Casimir bounds for Cr₆Fe as a six-armed star

Sites 1…6 are Cr³⁺ (s = 3/2); site 7 is Fe³⁺ (s = 5/2). H = Σ J Sᵢ·Sⱼ over 6 bonds (model values, cm⁻¹):
J = 12 on 1–7
J = 10 on 1–2, 1–3, 1–4, 1–5, 1–6
Bound E₀, the lowest of its 24,576 energies, by splitting H into solvable pieces.

Bounds are rounded outwards (lower ones down, upper ones up). Gaps, the slack and its shares come from the printed numbers.

If H is a sum of pieces, E₀ is at least the sum of their lowest eigenvalues. S(A) sums the spins on the sites A, so S(A)² = Σ s(s+1) + 2Σ Sᵢ·Sⱼ. Two such spins of sizes a and b, coupled to c (written a ⊗ b → c), have S(A)·S(B) = [c(c+1) − a(a+1) − b(b+1)]/2. Images are under the 120 symmetries generated by (5 6), (4 5), (3 4) and (2 3).

Minimizing each bond, E₀ ≥ −5×10×(3/2)×(3/2 + 1) − 12×(3/2)×(5/2 + 1) = −250.5. That would need S₁·S(2…7) = −5×3.75 − 5.25 = −24, below its minimum −16.5.

A star is a site with some of its neighbours. A linear program shares the couplings among stars:
  10 S₁·S(2…7) ≥ −10×(3/2)×(10 + 1) = −165
  2 S₁·S₇ ≥ −2×(3/2)×(5/2 + 1) = −10.5
Pairs in several pieces get their full J: 10 + 2 = 12 on 1–7. So E₀ ≥ −165 − 10.5 = −175.5.

Any state's mean energy bounds E₀ from above. A collinear state with 2…7 down satisfies every bond and gives −45 − 5×22.5 = −157.5. In a coupled state Sᵢ acts as gᵢS(A) (projection theorem), with g = 1 at first. Joining A to B adds the energy K times the product S(A)·S(B), where K = Σ J gᵢgⱼ over the bonds between them:
  Align S(2…7) to 10: g = 3/20 for s = 3/2 and 1/4 for s = 5/2.
  S₁ with S(2…7), 3/2 ⊗ 10 → 17/2: product (80.75 − 3.75 − 110)/2 = −16.5, K = 5×10×(3/20) + 12×(1/4) = 10.5, energy −173.25.
So E₀ ≤ −173.25, with S = 17/2.

method | certified E₀ | relative gap to −173.3500
6 bonds | ≥ −250.50 | 45%
+ 57 stars | ≥ −175.50 | 1.2%
+ mixtures of S(A)², S(B)², S(A)·S(B) (<0.1 s) | ≥ −175.50 | 1.2%
SDP, ⟨O†O⟩ ≥ 0 for O linear in the spins (4 moments, <0.1 s) | ≥ −256.24 | 48%
SDP, O quadratic (21 moments, <0.1 s) | ≥ −173.3509 | <0.001%
collinear | ≤ −157.50 | 9.1%
coupled | ≤ −173.25 | 0.058%
diagonalization (blocks ≤ 525, 0.2 s) | −173.3501 to −173.3500 | 0

Uncertified ⟨Sᵢ·Sⱼ⟩, averaged over images, in the ground state (coupled state in brackets): −2.45 (−2.48) on 1–2, −4.22 (−4.13) on 1–7. The last split's slack, −173.35 + 175.5 = 2.15, divides among its pieces by how far their means in that state (from unrounded correlations) exceed their minima:
piece | mean | minimum | share with images
2 S₁·S₇ | −8.445 | −10.5 | 96%
10 S₁·S(2…7) | −164.905 | −165 | 4%

Diagonalization finds S = 17/2 for the ground state. It puts other total spins, led by 15/2, above −158.44, so at least 14.91 cm⁻¹ higher.